Extinction rate of an epidemic with a latent stage

Each site of an infinite chain is empty (0) or holds a particle (exposed, E, or infectious, I). Strings of adjacent sites change as follows:
I → 0 at rate 1
E → I at rate 0.5
I0 → IE and 0I → EI at rate 1 each
E → 0 at rate 1.5
Bound the gap α above the empty state: the supremum of the rates at which the mean particle number decays exponentially from every finite start.

Bounds are rounded outwards (lower ones down, upper ones up). Percentages come from the printed bounds.

Let [w] count the occurrences of a pattern w, with * for any site, and let a prime denote the expected rate of change. Empty sites can be eliminated, as in [E0] = [E] − [EE] − [EI]. Then
[E]′ = −2[E] + 2[I] − [EI] − [IE] − 2[II]
[I]′ = 0.5[E] − [I]
[EE]′ = −4[EE] + [E*I] − [EEI] − [EII] + [I*E] − [IEE] − [IIE]
[EI]′ = [I] + 0.5[EE] − 4[EI] − [II] + [I*I] − [IEI] − [III]
[IE]′ = [I] + 0.5[EE] − 4[IE] − [II] + [I*I] − [IEI] − [III]
[II]′ = 0.5[EI] + 0.5[IE] − 2[II]

Lower bounds. These equations need not close. It is enough to find a combination F, at least a multiple of the particle number, with F′ ≤ −γF in every finite configuration; then α ≥ γ.
- F = 31[E] + 100[I] has F′ = −12[E] − 38[I] − 31[EI] − 31[IE] − 62[II]. On the configurations E, I, EE, EI, IE, II, −F′/F is 0.39, 0.38, 0.39, 0.62, 0.62, 0.69. In general −F′ − 0.38F = 0.22[E] + 31[EI] + 31[IE] + 62[II] ≥ 0, so α ≥ 0.38.
- F = 18[E] + 50[I] − 2[EE] − 7[EI] − 7[IE] − 15[II] = 16[E] + 35[I] + 2[0E] + 10[0I] + 3[EI] + 5[I0] has F′ = −11[E] − 28[I] + [EE] + 2.5[EI] + 2.5[IE] + 8[II] − 2[E*I] + 2[EEI] + 2[EII] − 2[I*E] − 14[I*I] + 2[IEE] + 14[IEI] + 2[IIE] + 14[III]. On the configurations E, I, EE, EI, IE, II, −F′/F is 0.61, 0.56, 0.62, 0.60, 0.60, 0.56. In general −F′ − 0.56F = 0.92[E] + 0.12[EE] + 1.42[EI] + 1.42[IE] + 0.4[II] + 2[E0I] + 2[I0E] + 14[I0I] ≥ 0, so α ≥ 0.56.

Upper bounds. Ending the process once its particles span more than 2 sites only speeds the decay. The shapes E, I, EE, EI, IE, II then have the generator G = [[−2,0.5,0,0,0,0], [0,−3,0,1,1,0], [3,0,−4,0.5,0.5,0], [1,1.5,0,−4,0,0.5], [1,1.5,0,0,−4,0.5], [0,2,0,0,0,−4]]. The vector f = (18, 28, 28, 25, 25, 20) has −Gf = (22, 34, 33, 30, 30, 24) ≤ 1.23f, so α ≤ 1.23. Widths 1, 2, 3, 5, 7 with f optimized give 2.00, 1.22, 0.752, 0.606, 0.5927 (the last in 2 s).

An F with F′ ≥ −γF likewise gives α ≤ γ. Linear programs over the patterns up to each length, verified in integers, give:
length | α ≥ | α ≤ | seconds
1 | 0.381 | 1.00 | 0.2
2 | 0.5857 | 0.698 | 0.2
3 | 0.5908 | 0.619 | 0.2
4 | 0.5912 | 0.5992 | 0.6
5 | 0.5912 | 0.5936 | 8

So 0.5912 ≤ α ≤ 0.5927, a width of 0.25% of the upper bound. Counts of single sites reach 64% of the upper bound.